Three strictly correlated electrons in a nanocrystal of 15 cubes

In continuous space, the density ρ is constant on unit cubes, listed with their lowest corners: A (1,2,0) 0.1, B (2,2,0) 0.1, C (0,2,1) 0.1, D (1,2,1) 0.1, E (2,2,1) 0.2, F (2,3,1) 0.1, G (1,0,2) 0.1, H (0,1,2) 0.1, J (1,1,2) 0.2, K (3,1,2) 0.2, L (0,2,2) 0.1, M (1,2,2) 0.3, P (2,2,2) 0.3, Q (3,2,2) 0.2, R (2,2,3) 0.8. Pairs at distance d repel with w = 1/d. V is the least mean repulsion of any plan, a joint distribution of the 3 positions with density ρ.

Bounds on V are rounded outwards (lower ones down, upper ones up). Gaps come from the printed numbers.

With ∫rρ = (6.5, 6.9, 7.4) and ∫r²ρ = 54.00, the mean d² of a pair is at most (54.00 − 144.62/3) ≈ 5.79, which would need a fixed centre of mass. As w is falling and convex in d², V ≥ 1.246.

A plan on cell centres becomes a continuous one, with the same distances, when all particles slide together across their cells. This one gives V ≤ 1.567:
probability | cells | d² | repulsion, rounded
0.1 | APR | 5, 10, 1 | 0.447 + 0.316 + 1.000 = 1.763
0.1 | BMR | 5, 9, 2 | 0.447 + 0.333 + 0.707 = 1.487
0.1 | CPR | 5, 8, 1 | 0.447 + 0.354 + 1.000 = 1.801
0.1 | DQR | 5, 5, 2 | 0.447 + 0.447 + 0.707 = 1.601
0.1 | EHR | 6, 4, 6 | 0.408 + 0.500 + 0.408 = 1.316
0.1 | EJR | 3, 4, 3 | 0.577 + 0.500 + 0.577 = 1.654
0.1 | FJR | 6, 5, 3 | 0.408 + 0.447 + 0.577 = 1.432
0.1 | GMQ | 4, 8, 4 | 0.500 + 0.354 + 0.500 = 1.354
0.1 | KLP | 10, 2, 4 | 0.316 + 0.707 + 0.500 = 1.523
0.1 | KMR | 5, 3, 2 | 0.447 + 0.577 + 0.707 = 1.731

For a lower bound, take any plan and round each coordinate up or down at random, independently and without bias, to a mesh of spacing h. That adds a variance of h²/6 on average, so if w″ ≤ κ the repulsion rises by at most κh²/6 for each pair and axis, or 3κh²/2 in all. Lowering 1/d to (3c² − d²)/(2c³) for d < c makes κ = 2/c³. Whatever the plan, each cell's weight goes equally to its corners, giving node occupations m. So for any potential u on the nodes, the rounded plan costs at least the mesh bound, Σmu + min(repulsion − Σu), minimized over all their configurations. For h = 1 and c = 2.5, with an optimal u rounded:
y = 2, z = 0, x = 1, 2, 3: m = 0.0125, 0.025, 0.0125; u = 0.01, 0.063, 0.031
y = 3, z = 0, x = 1, 2, 3: m = 0.0125, 0.025, 0.0125; u = 0, 0.046, 0.016
y = 2, z = 1, x = 0, 1, 2, 3: m = 0.0125, 0.0375, 0.0625, 0.0375; u = 0.042, 0.192, 0.302, 0.252
y = 3, z = 1, x = 0, 1, 2, 3: m = 0.0125, 0.0375, 0.075, 0.05; u = 0.032, 0.173, 0.266, 0.229
y = 4, z = 1, x = 2, 3: m = 0.0125, 0.0125; u = 0.118, 0.08
y = 0, z = 2, x = 1, 2: m = 0.0125, 0.0125; u = 0.048, 0.1
y = 1, z = 2, x = 0, 1, 2, 3, 4: m = 0.0125, 0.05, 0.0375, 0.025, 0.025; u = 0.05, 0.216, 0.323, 0.269, 0.135
y = 2, z = 2, x = 0, 1, 2, 3, 4: m = 0.0375, 0.1125, 0.1375, 0.1125, 0.05; u = 0.12, 0.337, 0.468, 0.422, 0.212
y = 3, z = 2, x = 0, 1, 2, 3, 4: m = 0.025, 0.075, 0.125, 0.1, 0.025; u = 0.1, 0.311, 0.437, 0.385, 0.198
y = 4, z = 2, x = 2, 3: m = 0.0125, 0.0125; u = 0.241, 0.212
y = 0, z = 3, x = 1, 2: m = 0.0125, 0.0125; u = 0.05, 0.1
y = 1, z = 3, x = 0, 1, 2, 3, 4: m = 0.0125, 0.05, 0.0375, 0.025, 0.025; u = 0.054, 0.232, 0.326, 0.28, 0.132
y = 2, z = 3, x = 0, 1, 2, 3, 4: m = 0.025, 0.0875, 0.2, 0.1875, 0.05; u = 0.117, 0.346, 0.473, 0.424, 0.224
y = 3, z = 3, x = 0, 1, 2, 3, 4: m = 0.0125, 0.05, 0.175, 0.1625, 0.025; u = 0.1, 0.311, 0.442, 0.389, 0.201
y = 2, z = 4, x = 2, 3: m = 0.1, 0.1; u = 0.315, 0.272
y = 3, z = 4, x = 2, 3: m = 0.1, 0.1; u = 0.286, 0.24
Rounded down, Σmu is 0.939 and the minimum is 0.2383, with particles at (2, 3, 2), (1, 2, 3) and (4, 2, 3).

Finer meshes, with upper bounds from sliding plans across cells of side h (the best of which stands for V in gap/V), give
h | nodes | c | mesh bound | 3κh²/2, rounded up | V ≥ | V ≤ | gap/V | time
1 | 56 | 2.5 | 1.177 | 0.192 | 0.985 | 1.567 | 41% | 0.06 s
1/2 | 255 | 2.1 | 1.298 | 0.081 | 1.217 | 1.411 | 14% | 2 s
None of these lower bounds beats the first one, from the moments.

Averages over the finest plan (uncertified):
one electron in | the others' centre | nearest neighbour
A, around (1.5, 2.5, 0.5) | (2.5, 2.3, 2.9) | 2.5
B, around (2.5, 2.5, 0.5) | (2.1, 2.4, 2.9) | 2.4
C, around (0.5, 2.5, 1.5) | (2.6, 2.4, 2.9) | 2.3
D, around (1.5, 2.5, 1.5) | (2.9, 2.1, 2.9) | 2.0
E, around (2.5, 2.5, 1.5) | (1.7, 2.2, 3.0) | 1.9
F, around (2.5, 3.5, 1.5) | (2.1, 1.9, 2.9) | 2.2
G, around (1.5, 0.5, 2.5) | (2.4, 2.6, 2.7) | 2.4
H, around (0.5, 1.5, 2.5) | (2.6, 2.4, 2.6) | 2.2
J, around (1.5, 1.5, 2.5) | (2.5, 2.8, 2.3) | 1.9
K, around (3.5, 1.5, 2.5) | (1.9, 2.5, 2.6) | 2.0
L, around (0.5, 2.5, 2.5) | (2.7, 2.3, 2.5) | 2.2
M, around (1.5, 2.5, 2.5) | (2.7, 2.2, 2.5) | 1.7
P, around (2.5, 2.5, 2.5) | (1.8, 2.2, 2.4) | 1.6
Q, around (3.5, 2.5, 2.5) | (1.6, 2.2, 2.5) | 1.7
R, around (2.5, 2.5, 3.5) | (2.0, 2.2, 2.0) | 1.8